Raising a lower bound with dressed operators: 8 electrons in 6 orbitals of nitrosyl fluoride with its O–N–F angle at 180°

Nitrosyl fluoride (FNO, SMILES O=NF), with its O–N–F angle set to 180°. It lies in the xy plane. Bond lengths in Å: O–N 1.14. We keep 8 electrons in 6 localized RHF/6-31G orbitals, and freeze the other 16. Filled in the mean field: 1 = σ(O–N), 2 = sp(O), 3 = πz(O–N), 4 = π(O–N). Empty: 5 = πz*(O–N), 6 = σ*(O–N).

Let a_p and b_p remove an up and a down electron from orbital p, and E_pq = a_p†a_q + b_p†b_q. Then H = Σ h_pq E_pq + ½ Σ (pq|rs) (E_pq E_rs − δ_qr E_ps) is defined by these rounded integrals, with h_pq = h_qp and (pq|rs) = (qp|rs) = (rs|pq). Any others are set to zero. That can drop small repulsion integrals, apart from their mean field, which we add to h. With that and the rounding, this H is only a model of the active space. Energies are in millihartree.
h11 = −6298, h22 = −5480, h33 = −4978, h44 = −4978, h55 = −3982, h66 = −4121, h12 = −285, h16 = −607, h26 = −111, h35 = −655
(11|11) = 974, (11|22) = 594, (11|33) = 675, (11|44) = 675, (11|55) = 605, (11|66) = 811, (22|22) = 904, (22|33) = 624, (22|44) = 624, (22|55) = 471, (22|66) = 550, (33|33) = 627, (33|44) = 577, (33|55) = 543, (33|66) = 607, (44|44) = 627, (44|55) = 507, (44|66) = 607, (55|55) = 589, (55|66) = 607, (66|66) = 764
(12|12) = 18, (13|13) = 70, (14|14) = 70, (15|15) = 24, (16|16) = 194, (23|23) = 78, (24|24) = 78, (25|25) = 46, (26|26) = 41, (34|34) = 25, (35|35) = 166, (36|36) = 29, (45|45) = 15, (46|46) = 29, (56|56) = 35
(11|12) = 4, (11|16) = 58, (11|26) = 72, (11|35) = 44, (22|16) = 152, (22|26) = −64, (22|35) = 201, (33|12) = 17, (33|16) = 72, (33|26) = 26, (33|35) = 88, (44|12) = 17, (44|16) = 72, (44|26) = 26, (44|35) = 74, (55|12) = −6, (55|16) = −38, (55|26) = 43, (55|35) = −45, (66|12) = −10, (66|16) = −7, (66|26) = 58, (66|35) = −5
(12|16) = 33, (12|26) = 10, (12|35) = 26, (13|15) = 7, (13|23) = 38, (13|25) = 34, (13|36) = 15, (13|56) = 42, (14|24) = 38, (14|46) = 15, (15|23) = 20, (15|25) = 9, (15|36) = 25, (15|56) = −5, (16|26) = −27, (16|35) = 138, (23|25) = 58, (23|36) = 19, (23|56) = 14, (24|46) = 19, (25|36) = 9, (25|56) = 17, (26|35) = −29, (34|45) = 7

E₀ is the lowest energy of this finite-basis H for 8 electrons with total spin 0. ⟨H⟩ is linear in the moments γ_pq = ⟨E_pq⟩ and Γ(pq|rs) = ⟨E_pq E_rs⟩ − δ_qr γ_ps, the spin-free one- and two-electron reduced density matrices (RDMs). As H is real, we can take the state to be real, with γ_pq = γ_qp and Γ(pq|rs) = Γ(rs|pq) = Γ(qp|sr). Minimizing ⟨H⟩ over all values of the moments that meet a chosen set of necessary conditions is a semidefinite program, and gives a lower bound (the variational 2-RDM method, or bootstrap).

Our operators are the excitations E_pq, the triplet excitations M_pq = √6 b_p†a_q, the singlet pairs S_pq = b_q a_p + b_p a_q, the triplet pairs T_pq = √6 a_q a_p, the hole pairs S† and T†, and c_p = √2 a_p and c†. The square roots only clear fractions. Averaging a state over all directions of its spin leaves γ and Γ unchanged, so we always do so, for trial states too. Then γ and Γ determine the averages of our operators' products, through ⟨a_p†a_q⟩ = γ_pq/2, ⟨a_p†b_r†b_s a_q⟩ = [2Γ(pq|rs) + Γ(ps|rq)]/6 and ⟨a_p†a_r†a_s a_q⟩ = [Γ(pq|rs) − Γ(ps|rq)]/6, and the same with a and b exchanged.

The N-representability conditions that we impose are:
- Sum rules, two for the number of electrons and one for the total spin: Σ γ_pp = 8, Σ_r Γ(pq|rr) = 7γ_pq and Σ_r Γ(pr|rq) = −2γ_pq.
- The square O†O has ⟨O†O⟩ ≥ 0 for every real combination O of the operators in a chosen basis, so that their moment matrix ⟨A†B⟩ is positive semidefinite. It has a block for each type of operator, and the constant 1 counts as type E. Complete blocks give the P (S, T), Q (S†, T†) and G (E, M) conditions.

For a cubic operator O, the three-body terms cancel in the anticommutator {O†, O} = O†O + OO†, which we take as its square. So ⟨{O†, O}⟩ ≥ 0 is one more condition on the same moments (Erdahl). Cubic operators in the basis get blocks of their own, with entries ⟨{A†, B}⟩. The blocks Ec and Ma hold the products E_pq c_r (spin 1/2) and M_pq a_r (spin 3/2), and if complete they give the T2 condition. Sc and Ta hold S_pq c_r (spin 1/2) and T_pq a_r (spin 3/2), and give T1. Not all are independent, as S_pq c_r + S_qr c_p + S_rp c_q = 0.

This H is small enough to diagonalize, so we do that first. To make a trial state, we take the main kets of the exact lowest state, and optimize and round their amplitudes. This trial state, which we don't normalize, gives an upper bound. In its kets, pq creates the singlet pair a_p†b_q† + a_q†b_p†, and pp creates a_p†b_p†.
ψ = 1000|11 22 33 44⟩ − 158|11 22 44 55⟩ − 51|22 33 44 66⟩ − 43|11 22 35 44⟩ − 36|16 22 35 44⟩ + 21|11 26 35 44⟩ − 21|11 33 44 55⟩ + 16|13 22 44 56⟩ − 13|11 33 44 66⟩ − 13|12 33 44 66⟩ + 13|22 44 55 66⟩ − 12|11 22 33 66⟩ − 12|11 22 44 66⟩ − 11|11 22 33 55⟩ − 11|16 22 44 55⟩ − 7|22 33 44 55⟩ + 6|11 26 44 55⟩ + 4|12 44 55 66⟩ + 3|11 23 44 56⟩ − 3|16 33 44 55⟩ + 2|11 22 55 66⟩ − 2|11 35 44 66⟩ + 2|11 44 55 66⟩ − 2|12 33 44 55⟩ + |13 25 44 66⟩
Its energy is U ≈ −26002.900, and its correlation energy, counted from its first ket, is 65. The orbitals hold 1.99, 2.00, 1.94, 2.00, 0.06 and 0.02 electrons, each rounded separately. By the gap we mean U minus the lower bound, and by a gain or loss a rise or fall of the lower bound. We also use E₀ to judge our progress and decide when to stop.

We start with every linear and quadratic operator in the basis. The bound is then −26004.708.

The solver's cost grows with the size of the moment matrix, so here we add dressed operators: fixed combinations of up to 7 terms, each of which takes only one row. To find candidates, we take the matrix that each cubic block would have if it were complete, as 1 − θ times its value at the minimizer plus θ times its value in ψ. We search it for small submatrices with a negative eigenvalue, and round the lowest eigenvectors of the most promising. There are three ways to use each: imposing only its own square, adding it to the basis as one operator, so that it can mix with the others in its block, and adding each of its terms separately. Each way includes the one before. At each step we try each candidate as one operator, and keep the one that gains most. Afterwards we compare the three ways for the winner and a random sample of the others. Choices are made before rounding, and ties or very near ties are broken arbitrarily. Gains, losses and computed bounds follow from the rounded gaps, so a very small gain or loss shows as zero. Moments, matrix entries, weights and other diagnostics are each rounded from unrounded values, so they can disagree in the last digits, or show as zero when small. Numbers are computed in floating point unless they are called proved. Proved bounds are rounded outwards, and the windows between them come from the printed numbers, as do percentages. By the minimizer we mean the optimal moments, taken near their analytic centre if they aren't unique.

The dual solution is a certificate: it writes ⟨H⟩ as the bound plus nonnegative terms, such as weighted squares. A term's slack is its value in ψ, so the slacks add up to the gap and show where the bound, or ψ, falls short. In a tight certificate, an operator's square can therefore have a large weight only if the operator nearly annihilates ψ. A certificate's split into squares isn't unique, so squares that we quote in different places can come from different splits. If a square averages to −v at the minimizer, forcing it up to zero should raise the bound by about kv²/2, where k is its stiffness. A new operator often gains more than that, since it allows other squares too. One extra solve gives the stiffness of every square: 1/k = gᵀ(∇²Φ)⁻¹g, where g is the gradient of that average with respect to the independent moments, and Φ = −μ Σ log det is the interior-point solver's barrier, summed over the blocks and scalar inequalities, at the central path's point with μ = gap/200.

Step 1. The gap is 1.808. We try 11 candidates, and show 5.
Terms with most slack, taking at most one from each block: the square of E16 + 0.9 E35 − 0.25 E26 + 0.24 E53 + … with weight 269 has 0.53; the square of T16† + 0.57 T35† + 0.06 T12† + 0.04 T26† with weight 211 has 0.12.
The minimizer has Γ(15|51) = −0.0653 (−0.0618 in ψ; coefficient 24 in ⟨H⟩, counting every term with this moment) and Γ(33|35) = −0.088 (−0.082 in ψ; coefficient 176 in ⟨H⟩). For A = E15c3, B = E13c3 and C = E65c3,
⟨{A†, A}⟩ = 2γ11 − Γ(11|33) + 2Γ(15|51) + Γ(33|55) = 0.0053
⟨{A†, B}⟩ = Γ(13|51) + Γ(33|35) = −0.0163, ⟨{B†, B}⟩ = γ11 − Γ(11|33) + Γ(33|33) = 0.058
⟨{A†, C}⟩ = 2γ16 + 2Γ(15|56) − Γ(16|33) = 0.0018, ⟨{B†, C}⟩ = Γ(13|56) = −0.0295, ⟨{C†, C}⟩ = 2γ66 + Γ(33|55) − Γ(33|66) + 2Γ(56|65) = 0.021
So O = A + 0.6B + 0.6C has ⟨{O†, O}⟩ = −0.0049, against 0.0038 in ψ.
θ | O | ⟨{O†, O}⟩ | in ψ | k | kv²/2 | gain from its square | as one operator | as separate terms
0 | E15c3 + 0.6 E13c3 + 0.6 E65c3 | −0.0049 | 0.0038 | 4900 | 0.059 | 0.058 | 0.058 | 0.060
0.7 | M55a6 − 0.6 M31a5 − 0.5 M23a5 + 0.43 M53a6 + 0.37 M51a5 + 0.2 M32a3 + 0.07 M51a3 | −0.0084 | 0.0014 | 3200 | 0.11 | 0.142 | 0.142 | 0.180
0.7 | M13a5 + 0.7 M55a6 + 0.6 M51a5 + 0.6 M53a6 + 0.3 M32a3 − 0.03 M35a6 | −0.010 | 0.0023 | 1600 | 0.080 | 0.087 | 0.087 | 0.096
0 | M31a6 − 0.4 M65a6 − 0.3 M32a6 − 0.1 M13a6 + 0.1 M63a6 | −0.0030 | 0.00067 | 13000 | 0.059 | 0.067 | 0.067 | 0.070
0 | S56c3 + 0.7 S15c3 + 0.5 S55c1 − 0.4 S35c1 | −0.0045 | 0.011 | 1500 | 0.015 | 0.020 | 0.020 | 0.027
We keep M55a6 − 0.6 M31a5 − 0.5 M23a5 + 0.43 M53a6 + 0.37 M51a5 + 0.2 M32a3 + 0.07 M51a3. To see why M31a5 and M51a3 go together, note that M31a5|11 22 44 55⟩ = −M51a3|11 22 33 44⟩. These kets have amplitudes −158 and 1000 in ψ, so they cancel in M31a5 − 0.16 M51a3. Its square averages to 0.016 in ψ, against 0.16 for M31a5 alone.

Step 2. The gap is 1.666. We try 10 candidates, and show 5.
Slack in each block or other part of the certificate, leaving out any that rounds to zero: E 1.08, M 0.13, S 0.06, S† 0.19, T† 0.16, Ma 0.05.
The minimizer has Γ(44|55) = 0.135 (0.126 in ψ) and Γ(55|55) = 0.055 (0.050 in ψ). For A = M43a4, B = M53a5 and C = M11a3,
⟨{A†, A}⟩ = 3γ44 − Γ(33|44) − 2Γ(34|43) − 3Γ(44|44) = 0.0006
⟨{A†, B}⟩ = −Γ(44|55) − 2Γ(45|54) = −0.0018, ⟨{B†, B}⟩ = 3γ55 − Γ(33|55) − 2Γ(35|53) − 3Γ(55|55) = 0.0046
⟨{A†, C}⟩ = Γ(11|44) + 2Γ(14|41) = −0.0007, ⟨{B†, C}⟩ = Γ(11|55) + 2Γ(15|51) = −0.0074, ⟨{C†, C}⟩ = 3γ11 − 3Γ(11|11) − Γ(11|33) − 2Γ(13|31) = 0.013
So O = A + 0.9B + 0.5C has ⟨{O†, O}⟩ = −0.0030, against 0.00070 in ψ.
θ | O | ⟨{O†, O}⟩ | in ψ | k | kv²/2 | gain from its square | as one operator | as separate terms
0 | M11a5 − 0.7 M44a5 − 0.5 M11a3 − 0.5 M31a6 + 0.3 M13a6 − 0.1 M21a5 − 0.03 M61a3 | −0.0043 | 0.0013 | 7400 | 0.068 | 0.097 | 0.097 | 0.154
0.7 | M11a3 + 0.8 M43a4 + 0.7 M53a5 − 0.6 M63a6 − 0.3 M12a3 − 0.2 M21a3 | −0.0059 | 0.00043 | 3000 | 0.052 | 0.061 | 0.061 | 0.102
0 | M43a4 + 0.9 M53a5 + 0.5 M11a3 | −0.0030 | 0.00070 | 7400 | 0.033 | 0.039 | 0.039 | 0.065
0 | M11a3 + 0.8 M43a4 + 0.7 M53a5 − 0.5 M63a6 − 0.2 M12a3 | −0.0054 | 0.00082 | 3600 | 0.052 | 0.059 | 0.059 | 0.085
0 | M11a3 − 0.7 M63a6 − 0.3 M12a3 | −0.0013 | 0.0015 | 26000 | 0.022 | 0.029 | 0.029 | 0.031
We keep M11a5 − 0.7 M44a5 − 0.5 M11a3 − 0.5 M31a6 + 0.3 M13a6 − 0.1 M21a5 − 0.03 M61a3. Since M21a5 puts an electron into the nearly full sp(O), and its adjoint puts an electron into the nearly full σ(O–N), both nearly annihilate ψ, and its square averages to only 0.035 there.

Step 3. The gap is 1.569. We try 13 candidates, and show 5.
The minimizer has Γ(66|66) = 0.0080 (0.0069 in ψ). For A = M61a6, B = M11a2, C = M62a6 and D = M53a6,
⟨{A†, A}⟩ = 3γ66 − Γ(11|66) − 2Γ(16|61) − 3Γ(66|66) = 0.00605
⟨{A†, B}⟩ = −Γ(12|66) − 2Γ(16|62) = 0.0105, ⟨{B†, B}⟩ = 3γ11 − 3Γ(11|11) − Γ(11|22) − 2Γ(12|21) = 0.025
⟨{A†, C}⟩ = −Γ(12|66) − 2Γ(16|62) = 0.0105, ⟨{B†, C}⟩ = Γ(11|66) + 2Γ(16|61) = 0.022, ⟨{C†, C}⟩ = 3γ66 − Γ(22|66) − 2Γ(26|62) − 3Γ(66|66) = 0.024
⟨{A†, D}⟩ = −2Γ(13|56) − Γ(16|53) = 0.0214, ⟨{B†, D}⟩ = 0, ⟨{C†, D}⟩ = −2Γ(23|56) − Γ(26|53) = 0.003, ⟨{D†, D}⟩ = 3γ55 − 2Γ(33|55) + Γ(33|66) − Γ(35|53) − Γ(36|63) − 2Γ(55|66) − Γ(56|65) = 0.176
So O = A − 0.2B − 0.2C − 0.1D has ⟨{O†, O}⟩ = −0.0010, against 0.0010 in ψ.
θ | O | ⟨{O†, O}⟩ | in ψ | k | kv²/2 | gain from its square | as one operator | as separate terms
0 | E41c2 + 0.9 E42c1 + 0.6 E21c4 + 0.3 E41c1 − 0.2 E66c4 + 0.1 E12c4 + 0.05 E43c5 | −0.00025 | 0.00061 | 43000 | 0.001 | 0.005 | 0.005 | 0.007
0 | M11a3 + M53a5 − 0.4 M63a6 | −0.0029 | 0.0016 | 3000 | 0.013 | 0.023 | 0.048 | 0.068
0 | M11a3 − 0.8 M63a6 − 0.4 M12a3 − 0.3 M21a3 | −0.0022 | 0.00052 | 21000 | 0.051 | 0.067 | 0.078 | 0.099
0 | M61a6 − 0.2 M11a2 − 0.2 M62a6 − 0.1 M53a6 | −0.0010 | 0.0010 | 41000 | 0.021 | 0.036 | 0.037 | 0.049
0 | S66c1 − 0.2 S66c2 + 0.02 S44c1 + 0.015 S22c1 | −0.0010 | 0.0028 | 18000 | 0.009 | 0.010 | 0.010 | 0.014
We keep M11a3 − 0.8 M63a6 − 0.4 M12a3 − 0.3 M21a3. Since M21a3 puts an electron into the nearly full sp(O), and its adjoint puts an electron into the nearly full σ(O–N), both nearly annihilate ψ, and its square averages to only 0.015 there.

Step 4. The gap is 1.491. We try 13 candidates, and show 5.
For A = M33a5 and B = M11a5,
⟨{A†, A}⟩ = 3γ33 − 3Γ(33|33) − Γ(33|55) − 2Γ(35|53) = 0.00247
⟨{A†, B}⟩ = −Γ(11|33) − 2Γ(13|31) = −0.0101, ⟨{B†, B}⟩ = 3γ11 − 3Γ(11|11) − Γ(11|55) − 2Γ(15|51) = 0.032
So O = A + 0.3B has ⟨{O†, O}⟩ = −0.00071, against 0.00028 in ψ.
θ | O | ⟨{O†, O}⟩ | in ψ | k | kv²/2 | gain from its square | as one operator | as separate terms
0 | M51a6 − 0.2 M52a6 − 0.1 M31a2 − 0.1 M31a6 + 0.1 M61a5 + 0.1 M65a6 | −0.0016 | 0.0015 | 17000 | 0.022 | 0.023 | 0.024 | 0.083
0.7 | M33a5 + 0.5 M65a6 − 0.4 M44a5 + 0.2 M12a5 − 0.1 M23a6 + 0.03 M11a5 + 0.03 M61a5 | −0.0020 | 0.00030 | 7400 | 0.015 | 0.045 | 0.059 | 0.122
0.7 | M44a5 − 0.8 M33a5 − 0.25 M11a5 − 0.1 M12a5 | −0.0014 | 0.00021 | 11000 | 0.011 | 0.018 | 0.019 | 0.076
0 | M33a5 + 0.3 M11a5 | −0.00071 | 0.00028 | 32000 | 0.008 | 0.021 | 0.043 | 0.051
0 | S66c1 − 0.2 S66c2 − 0.1 S35c6 − 0.04 S33c6 + 0.02 S44c1 + 0.01 S22c1 | −0.0021 | 0.0015 | 19000 | 0.042 | 0.035 | 0.035 | 0.051
We keep M33a5 + 0.5 M65a6 − 0.4 M44a5 + 0.2 M12a5 − 0.1 M23a6 + 0.03 M11a5 + 0.03 M61a5.

Step 5. The gap is 1.432. We try 14 candidates, and show 6.
θ | O | ⟨{O†, O}⟩ | in ψ | k | kv²/2 | gain from its square | as one operator | as separate terms
0 | E41c1 − 0.2 E41c2 − 0.1 E42c1 − 0.07 E66c4 + 0.06 E46c6 | −0.00029 | 0.00062 | 75000 | 0.003 | 0.002 | 0.002 | 0.002
0 | M63a6 − 0.4 M31a6 + 0.4 M65a6 + 0.3 M61a5 − 0.13 M62a5 − 0.03 M15a6 + 0.01 M25a6 | −0.0027 | 0.0013 | 13000 | 0.047 | 0.050 | 0.086 | 0.169
0.7 | M31a6 − 0.53 M63a6 − 0.5 M65a6 − 0.4 M32a6 − 0.2 M61a5 + 0.1 M62a5 + 0.02 M15a6 | −0.0037 | 0.00067 | 6400 | 0.044 | 0.045 | 0.051 | 0.118
0.7 | M31a6 − 0.4 M32a6 − 0.4 M65a6 − 0.04 M13a6 − 0.03 M61a5 | −0.0017 | 0.00025 | 16000 | 0.023 | 0.027 | 0.036 | 0.081
0 | S11c6 − 0.5 S12c6 + 0.2 S16c2 − 0.1 S35c1 − 0.1 S44c6 | −0.0023 | 0.0026 | 16000 | 0.042 | 0.031 | 0.031 | 0.034
0.7 | S66c1 − 0.24 S66c2 − 0.2 S35c6 + 0.1 S26c1 + 0.01 S22c1 + 0.01 S44c1 + 0.01 S55c6 | −0.0022 | 0.00038 | 18000 | 0.044 | 0.042 | 0.042 | 0.059
We keep M63a6 − 0.4 M31a6 + 0.4 M65a6 + 0.3 M61a5 − 0.13 M62a5 − 0.03 M15a6 + 0.01 M25a6.

Step 6. The gap is 1.346. We try 11 candidates, and show 5.
Terms with most slack: the square of E16 + 0.64 E35 − 0.26 E21 − 0.24 E26 + … with weight 400 has 0.46.
The minimizer has Γ(44|55) = 0.133 (0.126 in ψ). For A = M44a5, B = M33a5 and C = M11a5,
⟨{A†, A}⟩ = 3γ44 − 3Γ(44|44) − Γ(44|55) − 2Γ(45|54) = 0.0002
⟨{A†, B}⟩ = −Γ(33|44) − 2Γ(34|43) = −0.00084, ⟨{B†, B}⟩ = 3γ33 − 3Γ(33|33) − Γ(33|55) − 2Γ(35|53) = 0.0039
⟨{A†, C}⟩ = −Γ(11|44) − 2Γ(14|41) = 0.0003, ⟨{B†, C}⟩ = −Γ(11|33) − 2Γ(13|31) = −0.0110, ⟨{C†, C}⟩ = 3γ11 − 3Γ(11|11) − Γ(11|55) − 2Γ(15|51) = 0.033
So O = A + 0.9B + 0.3C has ⟨{O†, O}⟩ = −0.00094, against 0.00027 in ψ.
θ | O | ⟨{O†, O}⟩ | in ψ | k | kv²/2 | gain from its square | as one operator | as separate terms
0 | M51a6 − 0.2 M52a6 − 0.1 M31a2 + 0.06 M61a5 | −0.0015 | 0.0016 | 25000 | 0.028 | 0.026 | 0.049 | 0.090
0 | M44a5 + 0.9 M33a5 + 0.3 M11a5 | −0.00094 | 0.00027 | 61000 | 0.027 | 0.029 | 0.060 | 0.079
0 | S66c1 + 0.02 S22c1 + 0.01 S11c2 + 0.01 S44c1 | −0.0011 | 0.0022 | 38000 | 0.023 | 0.019 | 0.019 | 0.030
0.7 | S66c1 + 0.1 S26c1 − 0.07 S55c1 + 0.013 S22c1 + 0.012 S44c1 + 0.01 S11c2 | −0.0019 | 0.00032 | 50000 | 0.090 | 0.083 | 0.083 | 0.093
0.7 | S66c1 − 0.07 S55c1 + 0.012 S11c2 + 0.012 S44c1 + 0.01 S22c1 | −0.0016 | 0.00031 | 50000 | 0.064 | 0.066 | 0.066 | 0.083
We keep S66c1 + 0.1 S26c1 − 0.07 S55c1 + 0.013 S22c1 + 0.012 S44c1 + 0.01 S11c2.

Step 7. The gap is 1.263. We try 8 candidates, and show 6.
For A = M43a4, B = M11a3 and C = M63a6,
⟨{A†, A}⟩ = 3γ44 − Γ(33|44) − 2Γ(34|43) − 3Γ(44|44) = −0.00067
⟨{A†, B}⟩ = Γ(11|44) + 2Γ(14|41) = −0.0003, ⟨{B†, B}⟩ = 3γ11 − 3Γ(11|11) − Γ(11|33) − 2Γ(13|31) = 0.016
⟨{A†, C}⟩ = −Γ(44|66) − 2Γ(46|64) = 0.0002, ⟨{B†, C}⟩ = Γ(11|66) + 2Γ(16|61) = 0.023, ⟨{C†, C}⟩ = 3γ66 − Γ(33|66) − 2Γ(36|63) − 3Γ(66|66) = 0.038
So O = A + 0.1B − 0.1C has ⟨{O†, O}⟩ = −0.00069, against 0.000080 in ψ.
θ | O | ⟨{O†, O}⟩ | in ψ | k | kv²/2 | gain from its square | as one operator | as separate terms
0 | M61a6 − 0.7 M31a3 − 0.5 M62a6 + 0.3 M31a5 + 0.3 M33a6 − 0.3 M52a5 − 0.1 M32a5 | −0.0027 | 0.0026 | 6100 | 0.022 | 0.025 | 0.026 | 0.063
0 | M43a4 + 0.1 M11a3 − 0.1 M63a6 | −0.00069 | 0.000080 | 29000 | 0.007 | 0.015 | 0.033 | 0.081
0 | M65a6 − 0.6 M11a5 + 0.4 M12a5 + 0.2 M21a5 − 0.06 M23a6 | −0.0011 | 0.00024 | 53000 | 0.032 | 0.048 | 0.078 | 0.122
0 | M33a5 + 0.7 M44a5 + 0.6 M65a6 + 0.2 M12a5 − 0.1 M23a6 | −0.0020 | 0.00069 | 16000 | 0.032 | 0.042 | 0.072 | 0.126
0 | M65a6 − 0.5 M11a5 + 0.4 M12a5 + 0.3 M21a5 | −0.0010 | 0.00069 | 49000 | 0.025 | 0.025 | 0.081 | 0.095
0 | S35c6 − 0.8 S55c1 + 0.3 S33c6 + 0.1 S35c2 + 0.1 S55c2 − 0.09 S33c1 − 0.02 S22c1 | −0.0012 | 0.0024 | 6400 | 0.005 | 0.006 | 0.028 | 0.042
We keep M65a6 − 0.5 M11a5 + 0.4 M12a5 + 0.3 M21a5.

Step 8. The gap is 1.182. We try 7 candidates, and show 5.
Slack by part: E 0.74, M 0.04, S 0.04, S† 0.12, T† 0.05, Ma 0.16, Sc 0.03.
The minimizer has Γ(22|55) = 0.127 (0.123 in ψ) and Γ(12|22) = 0.0052 (0.0047 in ψ; coefficient 0 in ⟨H⟩). For A = M22a5, B = M12a5, C = M21a5 and D = M65a6,
⟨{A†, A}⟩ = 3γ22 − 3Γ(22|22) − Γ(22|55) − 2Γ(25|52) = 0.00520
⟨{A†, B}⟩ = 3γ12 − 3Γ(12|22) − 2Γ(12|55) − Γ(15|52) = −0.00530, ⟨{B†, B}⟩ = 3γ11 − 2Γ(11|22) − 2Γ(11|55) − Γ(12|21) − Γ(15|51) + Γ(22|55) − Γ(25|52) = 0.02125
⟨{A†, C}⟩ = −3Γ(12|22) + Γ(12|55) − Γ(15|52) = −0.00990, ⟨{B†, C}⟩ = −3Γ(12|12) = −0.00562, ⟨{C†, C}⟩ = 3γ22 − 2Γ(11|22) + Γ(11|55) − Γ(12|21) − Γ(15|51) − 2Γ(22|55) − Γ(25|52) = 0.0368
⟨{A†, D}⟩ = Γ(22|66) + 2Γ(26|62) = 0.00521, ⟨{B†, D}⟩ = Γ(12|66) + 2Γ(16|62) = −0.01143, ⟨{C†, D}⟩ = Γ(12|66) + 2Γ(16|62) = −0.0114, ⟨{D†, D}⟩ = 3γ66 − Γ(55|66) − 2Γ(56|65) − 3Γ(66|66) = 0.0217
So O = A + 0.5B + 0.4C + 0.2D has ⟨{O†, O}⟩ = −0.00023, against 0.00044 in ψ.
θ | O | ⟨{O†, O}⟩ | in ψ | k | kv²/2 | gain from its square | as one operator | as separate terms
0 | M31a5 + M33a6 − 0.44 M31a3 + 0.1 M23a5 − 0.08 M51a3 − 0.03 M35a6 − 0.02 M52a3 | −0.0024 | 0.0011 | 5600 | 0.016 | 0.022 | 0.034 | 0.067
0 | M31a5 + M33a6 + 0.5 M23a5 − 0.5 M31a3 − 0.09 M51a3 − 0.03 M35a6 | −0.0019 | 0.0018 | 4400 | 0.008 | 0.010 | 0.031 | 0.035
0 | M22a5 + 0.5 M12a5 + 0.4 M21a5 + 0.2 M65a6 | −0.00023 | 0.00044 | 44000 | 0.001 | 0.001 | 0.007 | 0.045
0 | M13a5 + 0.5 M63a5 + 0.3 M55a6 + 0.12 M53a6 + 0.03 M32a5 | −0.00038 | 0.00069 | 11000 | 0.001 | 0.001 | 0.025 | 0.032
0 | S56c2 − 0.6 S15c6 − 0.1 S15c2 − 0.1 S66c3 + 0.08 S13c2 | −0.00032 | 0.0013 | 25000 | 0.001 | 0.003 | 0.003 | 0.003
We keep M31a5 + M33a6 − 0.44 M31a3 + 0.1 M23a5 − 0.08 M51a3 − 0.03 M35a6 − 0.02 M52a3.

Step 9. The gap is 1.148. We try 6 candidates, and show 5.
The minimizer has Γ(35|44) = −0.143 (−0.134 in ψ; coefficient 148 in ⟨H⟩). For A = M43a4 and B = M44a5,
⟨{A†, A}⟩ = 3γ44 − Γ(33|44) − 2Γ(34|43) − 3Γ(44|44) = −0.00021
⟨{A†, B}⟩ = 2Γ(34|45) + Γ(35|44) = −0.00024, ⟨{B†, B}⟩ = 3γ44 − 3Γ(44|44) − Γ(44|55) − 2Γ(45|54) = 0.0001
So O = A + 0.5B has ⟨{O†, O}⟩ = −0.00043, against 0 in ψ.
θ | O | ⟨{O†, O}⟩ | in ψ | k | kv²/2 | gain from its square | as one operator | as separate terms
0 | M13a5 + 0.4 M63a5 − 0.3 M33a6 + 0.24 M53a6 + 0.2 M51a5 − 0.01 M35a6 | −0.00078 | 0.00042 | 12000 | 0.004 | 0.004 | 0.025 | 0.054
0 | M43a4 + 0.5 M44a5 | −0.00043 | 0 | 65000 | 0.006 | 0.015 | 0.026 | 0.043
0.7 | M43a4 + 0.6 M44a5 − 0.3 M53a5 + 0.2 M11a3 + 0.2 M22a3 − 0.2 M63a6 | −0.00059 | 0.000031 | 27000 | 0.005 | 0.015 | 0.021 | 0.073
0 | M44a5 + 0.9 M33a5 − 0.5 M22a5 + 0.4 M65a6 + 0.04 M61a5 | −0.00060 | 0.00042 | 21000 | 0.004 | 0.007 | 0.034 | 0.062
0 | M44a5 + 0.8 M33a5 − 0.4 M22a5 + 0.4 M65a6 − 0.1 M11a3 | −0.00048 | 0.00050 | 27000 | 0.003 | 0.005 | 0.029 | 0.067
We keep M44a5 + 0.9 M33a5 − 0.5 M22a5 + 0.4 M65a6 + 0.04 M61a5.

Step 10. The gap is 1.114. We try 7 candidates, and show 5.
The minimizer has Γ(11|55) = 0.124 (0.117 in ψ) and Γ(16|33) = 0.017 (0.008 in ψ; coefficient 144 in ⟨H⟩). For A = M13a5, B = M63a5, C = M33a6 and D = M53a6,
⟨{A†, A}⟩ = 3γ11 − 2Γ(11|33) − 2Γ(11|55) − Γ(13|31) − Γ(15|51) + Γ(33|55) − Γ(35|53) = 0.00096
⟨{A†, B}⟩ = 3γ16 − Γ(13|36) − Γ(15|56) − 2Γ(16|33) − 2Γ(16|55) = −0.00085, ⟨{B†, B}⟩ = 3γ66 + Γ(33|55) − 2Γ(33|66) − Γ(35|53) − Γ(36|63) − 2Γ(55|66) − Γ(56|65) = 0.0046
⟨{A†, C}⟩ = −2Γ(13|65) − Γ(15|63) = 0.00531, ⟨{B†, C}⟩ = −3Γ(36|56) = −0.0015, ⟨{C†, C}⟩ = 3γ33 − 3Γ(33|33) − Γ(33|66) − 2Γ(36|63) = 0.0464
⟨{A†, D}⟩ = −3Γ(15|65) = 0.0002, ⟨{B†, D}⟩ = −3Γ(56|56) = −0.0142, ⟨{C†, D}⟩ = 3γ35 − 3Γ(33|35) − 2Γ(35|66) − Γ(36|65) = 0.0465, ⟨{D†, D}⟩ = 3γ55 − 2Γ(33|55) + Γ(33|66) − Γ(35|53) − Γ(36|63) − 2Γ(55|66) − Γ(56|65) = 0.174
So O = A + 0.3B − 0.2C + 0.07D has ⟨{O†, O}⟩ = −0.00024, against 0.00032 in ψ.
θ | O | ⟨{O†, O}⟩ | in ψ | k | kv²/2 | gain from its square | as one operator | as separate terms
0 | E42c4 + 0.5 E44c2 | −0.000051 | 0 | 150000 | <0.001 | 0.002 | 0.002 | 0.002
0 | M13a5 + 0.4 M63a5 − 0.3 M33a6 + 0.1 M53a6 − 0.06 M31a5 | −0.00047 | 0.00041 | 16000 | 0.002 | 0.002 | 0.017 | 0.042
0 | M13a5 + M51a5 + 0.9 M53a6 + 0.4 M32a3 + 0.3 M31a5 − 0.08 M35a6 − 0.02 M52a3 | −0.0023 | 0.0018 | 2600 | 0.007 | 0.007 | 0.011 | 0.068
0 | M13a5 + 0.4 M55a6 + 0.3 M51a5 + 0.23 M53a6 + 0.16 M32a3 | −0.00037 | 0.00089 | 12000 | 0.001 | 0.001 | 0.005 | 0.017
0 | M13a5 + 0.3 M63a5 − 0.2 M33a6 + 0.07 M53a6 | −0.00024 | 0.00032 | 22000 | 0.001 | 0.001 | 0.023 | 0.031
We keep M13a5 + 0.3 M63a5 − 0.2 M33a6 + 0.07 M53a6.

Step 11. The gap is 1.091. We try 6 candidates, and show 5.
The minimizer has Γ(35|44) = −0.141 (−0.134 in ψ; coefficient 148 in ⟨H⟩). For A = M43a4 and B = M44a5,
⟨{A†, A}⟩ = 3γ44 − Γ(33|44) − 2Γ(34|43) − 3Γ(44|44) = −0.00020
⟨{A†, B}⟩ = 2Γ(34|45) + Γ(35|44) = −0.00013, ⟨{B†, B}⟩ = 3γ44 − 3Γ(44|44) − Γ(44|55) − 2Γ(45|54) = 0.0001
So O = A + 0.4B has ⟨{O†, O}⟩ = −0.00029, against 0 in ψ.
θ | O | ⟨{O†, O}⟩ | in ψ | k | kv²/2 | gain from its square | as one operator | as separate terms
0 | M22a5 + 0.4 M12a5 + 0.4 M21a5 + 0.2 M65a6 + 0.1 M32a6 | −0.00026 | 0.00014 | 85000 | 0.003 | 0.003 | 0.015 | 0.045
0 | M43a4 + 0.4 M11a3 + 0.3 M44a5 − 0.24 M63a6 + 0.2 M22a3 | −0.00034 | 0.00011 | 58000 | 0.003 | 0.011 | 0.020 | 0.043
0.7 | M43a4 + 0.4 M44a5 + 0.3 M11a3 + 0.3 M22a3 − 0.26 M63a6 − 0.2 M53a5 | −0.00043 | 0.000016 | 42000 | 0.004 | 0.015 | 0.017 | 0.043
0 | M43a4 + 0.4 M44a5 | −0.00029 | 0 | 95000 | 0.004 | 0.014 | 0.019 | 0.026
0 | M43a4 + 0.3 M11a3 + 0.2 M22a3 − 0.2 M63a6 | −0.00030 | 0.000025 | 51000 | 0.002 | 0.009 | 0.021 | 0.035
We keep M43a4 + 0.3 M11a3 + 0.2 M22a3 − 0.2 M63a6.

Step 12. The gap is 1.070. We try 5 candidates.
The minimizer has Γ(22|55) = 0.128 (0.123 in ψ). For A = M22a5, B = M31a6, C = M21a5 and D = M12a5,
⟨{A†, A}⟩ = 3γ22 − 3Γ(22|22) − Γ(22|55) − 2Γ(25|52) = 0.005146
⟨{A†, B}⟩ = 0, ⟨{B†, B}⟩ = 3γ33 − 2Γ(11|33) + Γ(11|66) − Γ(13|31) − Γ(16|61) − 2Γ(33|66) − Γ(36|63) = 0.00349
⟨{A†, C}⟩ = −3Γ(12|22) + Γ(12|55) − Γ(15|52) = −0.009678, ⟨{B†, C}⟩ = −2Γ(23|65) − Γ(25|63) = −0.00405, ⟨{C†, C}⟩ = 3γ22 − 2Γ(11|22) + Γ(11|55) − Γ(12|21) − Γ(15|51) − 2Γ(22|55) − Γ(25|52) = 0.03655
⟨{A†, D}⟩ = 3γ12 − 3Γ(12|22) − 2Γ(12|55) − Γ(15|52) = −0.004934, ⟨{B†, D}⟩ = 0, ⟨{C†, D}⟩ = −3Γ(12|12) = −0.00564, ⟨{D†, D}⟩ = 3γ11 − 2Γ(11|22) − 2Γ(11|55) − Γ(12|21) − Γ(15|51) + Γ(22|55) − Γ(25|52) = 0.02034
So O = A + 0.4B + 0.36C + 0.34D has ⟨{O†, O}⟩ = −0.000078, against 0.00021 in ψ.
θ | O | ⟨{O†, O}⟩ | in ψ | k | kv²/2 | gain from its square | as one operator | as separate terms
0 | M22a5 + 0.4 M12a5 + 0.4 M21a5 + 0.2 M65a6 + 0.1 M32a6 | −0.00032 | 0.00014 | 87000 | 0.004 | 0.006 | 0.018 | 0.038
0 | M31a3 − 0.65 M53a6 − 0.4 M31a5 − 0.4 M33a6 − 0.3 M32a3 + 0.08 M35a6 + 0.02 M52a3 | −0.00090 | 0.0020 | 17000 | 0.007 | 0.005 | 0.007 | 0.043
0.7 | M31a5 + 0.99 M33a6 − 0.3 M21a6 + 0.2 M51a5 − 0.1 M51a3 − 0.032 M35a6 − 0.018 M52a3 | −0.0010 | 0.00018 | 22000 | 0.011 | 0.009 | 0.017 | 0.038
0 | M22a5 + 0.32 M21a5 + 0.3 M12a5 + 0.1 M11a5 + 0.1 M32a6 | −0.00021 | 0.00010 | 140000 | 0.003 | 0.005 | 0.017 | 0.038
0 | M22a5 + 0.4 M31a6 + 0.36 M21a5 + 0.34 M12a5 | −0.000078 | 0.00021 | 100000 | <0.001 | 0.000 | 0.014 | 0.041
We keep M22a5 + 0.4 M12a5 + 0.4 M21a5 + 0.2 M65a6 + 0.1 M32a6.

Step 13. The gap is 1.052. We try 9 candidates, and show 5.
θ | O | ⟨{O†, O}⟩ | in ψ | k | kv²/2 | gain from its square | as one operator | as separate terms
0 | M31a5 − 0.8 M55a6 + 0.5 M33a6 − 0.4 M21a6 − 0.1 M51a3 − 0.06 M35a6 − 0.03 M52a3 | −0.0012 | 0.0018 | 17000 | 0.012 | 0.015 | 0.043 | 0.066
0 | M55a6 − 0.67 M31a5 + 0.33 M21a6 + 0.07 M51a3 + 0.05 M35a6 + 0.02 M52a3 | −0.00066 | 0.0012 | 19000 | 0.004 | 0.005 | 0.036 | 0.062
0.7 | M31a5 + 0.98 M33a6 − 0.3 M21a6 + 0.2 M51a5 − 0.1 M51a3 − 0.03 M35a6 − 0.018 M52a3 | −0.00093 | 0.00015 | 23000 | 0.010 | 0.011 | 0.019 | 0.041
0 | M53a5 + 0.5 M11a3 + 0.1 M21a3 − 0.04 M13a6 | −0.00059 | 0.00036 | 20000 | 0.003 | 0.003 | 0.014 | 0.029
0 | S66c1 + 0.15 S66c2 − 0.06 S55c1 + 0.02 S11c2 + 0.016 S22c1 + 0.01 S44c1 | −0.00023 | 0.00053 | 120000 | 0.003 | 0.004 | 0.012 | 0.017
We keep M31a5 − 0.8 M55a6 + 0.5 M33a6 − 0.4 M21a6 − 0.1 M51a3 − 0.06 M35a6 − 0.03 M52a3.

Step 14. The gap is 1.009. We try 6 candidates, and show 5.
Terms with most slack: the square of E16 + 0.47 E35 − 0.2 E26 + 0.17 E53 + … with weight 569 has 0.42.
θ | O | ⟨{O†, O}⟩ | in ψ | k | kv²/2 | gain from its square | as one operator | as separate terms
0 | M53a5 + 0.5 M11a3 + 0.1 M21a3 − 0.04 M13a6 | −0.00057 | 0.00036 | 22000 | 0.004 | 0.006 | 0.014 | 0.032
0 | M23a5 + 0.6 M21a6 − 0.52 M12a6 + 0.1 M31a3 − 0.04 M61a2 + 0.03 M52a3 − 0.01 M51a3 | −0.00046 | 0.00063 | 32000 | 0.003 | 0.005 | 0.015 | 0.036
0 | M23a5 − 0.6 M12a6 + 0.6 M21a6 − 0.04 M61a2 + 0.03 M52a3 | −0.00027 | 0.00042 | 39000 | 0.001 | 0.002 | 0.016 | 0.025
0 | M53a5 + 0.8 M11a3 − 0.3 M63a6 − 0.2 M12a3 − 0.05 M13a6 | −0.00086 | 0.00040 | 11000 | 0.004 | 0.006 | 0.013 | 0.041
0 | S56c4 − 0.08 S15c4 + 0.07 S13c4 + 0.06 S25c4 − 0.014 S23c4 | −0.00042 | 0.00068 | 50000 | 0.004 | 0.005 | 0.005 | 0.007
We keep M23a5 − 0.6 M12a6 + 0.6 M21a6 − 0.04 M61a2 + 0.03 M52a3. Note that M23a5|11 33 44 55⟩ = M52a3|11 22 33 44⟩. These kets have amplitudes −21 and 1000 in ψ, so they cancel in M23a5 + 0.021 M52a3. Its square averages to 0.0024 in ψ, against 0.0050 for M23a5 alone.

Step 15. The gap is 0.993. We try 8 candidates, and show 5.
θ | O | ⟨{O†, O}⟩ | in ψ | k | kv²/2 | gain from its square | as one operator | as separate terms
0 | M53a5 + 0.8 M11a3 + 0.5 M21a3 − 0.06 M13a6 + 0.05 M31a2 − 0.02 M25a6 − 0.01 M15a6 | −0.0012 | 0.0012 | 15000 | 0.011 | 0.015 | 0.035 | 0.090
0 | M53a5 + 0.4 M11a3 + 0.1 M21a3 | −0.00038 | 0.00043 | 25000 | 0.002 | 0.003 | 0.011 | 0.028
0 | M53a5 + 0.4 M11a3 + 0.1 M11a5 | −0.00032 | 0.00051 | 21000 | 0.001 | 0.002 | 0.010 | 0.018
0 | S66c1 + 0.16 S66c2 + 0.1 S56c3 + 0.02 S11c2 + 0.017 S22c1 + 0.01 S44c1 + 0.007 S33c1 | −0.00034 | 0.00057 | 120000 | 0.007 | 0.009 | 0.019 | 0.026
0 | S66c1 + 0.21 S66c2 + 0.024 S11c2 + 0.02 S22c1 + 0.013 S44c1 + 0.01 S33c1 | −0.00024 | 0.00092 | 79000 | 0.002 | 0.003 | 0.014 | 0.018
We keep M53a5 + 0.8 M11a3 + 0.5 M21a3 − 0.06 M13a6 + 0.05 M31a2 − 0.02 M25a6 − 0.01 M15a6. Note that (M21a3)†|16 22 35 44⟩ = −(M25a6)†|11 22 33 44⟩. These kets have amplitudes −36 and 1000 in ψ, so they cancel in the adjoint of M21a3 − 0.036 M25a6. Its square averages to 0.0078 in ψ, against 0.015 for M21a3 alone.

Step 16. The gap is 0.958. We try 4 candidates.
θ | O | ⟨{O†, O}⟩ | in ψ | k | kv²/2 | gain from its square | as one operator | as separate terms
0 | M31a6 + 0.7 M51a6 + 0.6 M32a6 − 0.3 M11a5 + 0.3 M65a6 + 0.06 M61a5 + 0.05 M51a2 | −0.00037 | 0.0021 | 21000 | 0.001 | 0.002 | 0.021 | 0.069
0 | M42a4 − 0.5 M41a4 | −0.000060 | 0 | 37000 | <0.001 | 0.000 | 0.001 | 0.001
0 | S66c1 + 0.25 S66c2 − 0.07 S55c1 + 0.026 S11c2 + 0.016 S22c1 + 0.01 S44c1 | −0.00041 | 0.00065 | 70000 | 0.006 | 0.008 | 0.021 | 0.023
0 | S66c1 + 0.2 S66c2 − 0.07 S55c1 + 0.024 S11c2 + 0.015 S22c1 + 0.01 S44c1 | −0.00041 | 0.00052 | 92000 | 0.008 | 0.010 | 0.021 | 0.023
We keep S66c1 + 0.2 S66c2 − 0.07 S55c1 + 0.024 S11c2 + 0.015 S22c1 + 0.01 S44c1.

Step 17. The gap is 0.937. We try 4 candidates.
θ | O | ⟨{O†, O}⟩ | in ψ | k | kv²/2 | gain from its square | as one operator | as separate terms
0 | M31a3 − 0.7 M53a6 + 0.5 M55a6 − 0.38 M31a5 + 0.3 M52a5 + 0.09 M35a6 + 0.02 M52a3 | −0.00045 | 0.0025 | 14000 | 0.001 | 0.002 | 0.019 | 0.038
0 | M42a4 − 0.5 M44a6 | −0.000063 | 0 | 39000 | <0.001 | 0.000 | 0.002 | 0.003
0 | M42a4 − 0.4 M41a4 | −0.000055 | 0 | 44000 | <0.001 | 0.000 | 0.001 | 0.002
0 | M14a5 + 0.14 M41a5 + 0.07 M64a5 + 0.06 M41a3 + 0.05 M63a4 | −0.000062 | 0.0015 | 34000 | <0.001 | 0.000 | 0.000 | 0.000
We keep M31a3 − 0.7 M53a6 + 0.5 M55a6 − 0.38 M31a5 + 0.3 M52a5 + 0.09 M35a6 + 0.02 M52a3. Note that (M53a6)†|11 22 44 55⟩ = −(M35a6)†|11 22 33 44⟩. These kets have amplitudes −158 and 1000 in ψ, so they cancel in the adjoint of M53a6 − 0.16 M35a6. Its square averages to 0.018 in ψ, against 0.16 for M53a6 alone.

With 17 dressed operators, the bound is −26003.818 and the gap is 0.918. We stop here to keep the program small. The operators' squares alone would leave a gap of 1.227, and their separate terms (48 operators) would leave 0.767.
For comparison, a greedy search with up to 17 plain operators, which also adds many operators at once and prunes them, picks these, with the gap after each: M11a6, M21a6, M31a5, M33a6, M35a6, M51a3, M51a5, M52a3, M53a6, M61a2, M61a6, M62a6 and M63a5 → 1.201; M11a2 → 1.165; M13a5 and M52a5 → 1.092; M21a2 → 1.044.

Completing every cubic block would leave a gap of 0.048.

The sum-of-squares certificate for the conditions that we chose, rounded to rational numbers and verified in exact arithmetic, proves E₀ ≥ −26003.818. These are some of its main squares:
weight | operator | slack
720 | E16 + 0.34 E35 + 0.14 E53 − 0.16 + … | 0.35
280 | S13† + 0.37 S23† + 0.17 S25† + 0.08 S36† + … | 0.04
243 | S11† + 0.19 S26† + 0.11 S16† + 0.09 S12† + … | 0.04
150 | E26 − 0.37 E35 − 0.1 E53 + 0.14 + … | 0.06
81 | S66 + 0.36 S55 − 0.08 S35 + 0.06 S33 + … | 0.03
52 | S33† + 0.38 S26† + 0.25 S35† + 0.23 S16† + … | 0.02
Note that E16|16 22 35 44⟩ = 2 E53|11 22 33 44⟩ and E16|13 22 44 56⟩ = −E53|11 22 33 44⟩. In ψ, |16 22 35 44⟩, |13 22 44 56⟩ and |11 22 33 44⟩ have amplitudes −36, 16 and 1000, so they cancel in E16 + 0.088 E53. Its square averages to 0.0063 in ψ, against 0.021 for E16 alone.

With the trial state, we have proved −26003.818 ≤ E₀ ≤ −26002.899, a window of 0.919, or 1.4% of ψ's correlation energy. Our earlier diagonalization gave E₀ ≈ −26002.929, so the lower bound is off by 0.889 and the upper by 0.030.